The ground-state spin of spins 1/2 on an icosahedron

All 12 sites have spin s = 1/2. H = Σ J Sᵢ·Sⱼ over 30 bonds:
J = 1 on the path 1–2–…–12, 1–3, 1–6, 1–10, 1–12, 2–4, 2–9, 2–10, 3–5, 3–6, 4–8, 4–9, 5–7, 5–8, 6–12, 7–11, 7–12, 8–11, 9–11, 10–12
Without diagonalizing, which total spin from 0 to 6 has the least energy E(S)? M is the total Sᶻ.

Bounds are rounded outwards (lower ones down, upper ones up). Differences and the percentage come from the printed bounds.

Lieb–Mattis fails on the loop 1–2–3–1, with its 3 antiferromagnetic bonds. A best collinear state turns 2, 3, 6, 7, 8, 10 down and frustrates 10 bonds, for an energy −7.5 + 2×2.5 = −2.5 and |M| = 0. A matrix-product state certifies E(0) ≤ −6.1878. Any sector with a lower bound above that is out.

Split H − 3.75M into solvable pieces and their symmetry images, whose minima add up to a lower bound. S(A) sums the spins on the sites A. M′ is a piece's own M:
  0.25 S(1,2,3)² − 0.75M′ is least at spin 1/2: 0.25×0.75 − 0.75×(1/2) = −0.1875 [20 images]
Bonds in several pieces get their full J: 2×0.5 = 1 on 1–2 (and bonds equivalent by symmetry). The pieces' fields total 5×0.75 = 3.75 on every site. Subtract the squares' s(s+1) terms, 11.25. The sum is −20×0.1875 − 11.25 = −15, so at M = S, E(S) ≥ −15 + 3.75S. That reaches −6.1878 at S ≈ 2.35, and excludes S ≥ 3.

A moment bound minimizes ⟨H⟩ requiring only ⟨O†O⟩ ≥ 0 for spin polynomials O of a given degree (at degree 3, scalars and vectors on connected sites), and that S² acts as S(S+1) in the moments used. Optimality adds two facts about a sector's lowest state: ⟨[H, Sᵢ·Sⱼ×Sₖ]⟩ = 0, and ⟨[O, [H, O]]⟩ ≥ 0 for O = Σ c Sᵢ·Sⱼ. Certified bounds on E(S) (costs are for S = 0), with a dash where one wasn't run:
S | multiplets | degree 1 (3 moments, <0.1 s) ≥ | degree 2 (27, <0.1 s) ≥ | + optimality (27, 0.1 s) ≥ | + degree 3 (159, 0.6 s) ≥ | trial ≤
0 | 132 | −10.0624 | −6.4145 | −6.3554 | −6.2118 | −6.1878
1 | 297 | −9.4594 | −5.8006 | −5.7231 | −5.5944 | −5.2880
2 | 275 | −8.2533 | −4.4889 | – | – | –
The spins not listed are already excluded.

Degree 1 removes none; degree 2 removes S = 1 and 2. E(0) is enclosed to 0.024 (0.39% of 6.1878). So the ground state has S = 0, as the collinear state suggests. The lowest level of another spin lies between −5.5944 + 6.1878 = 0.5934 and −5.288 + 6.2118 = 0.9238 higher. In H − hM, no higher spin crosses before h = 0.5934.

Uncertified, symmetrized ⟨Sᵢ·Sⱼ⟩ at S = 0 in the last relaxation (trial state in brackets), for one bond of each symmetry class: −0.21 (−0.21) on 1–2.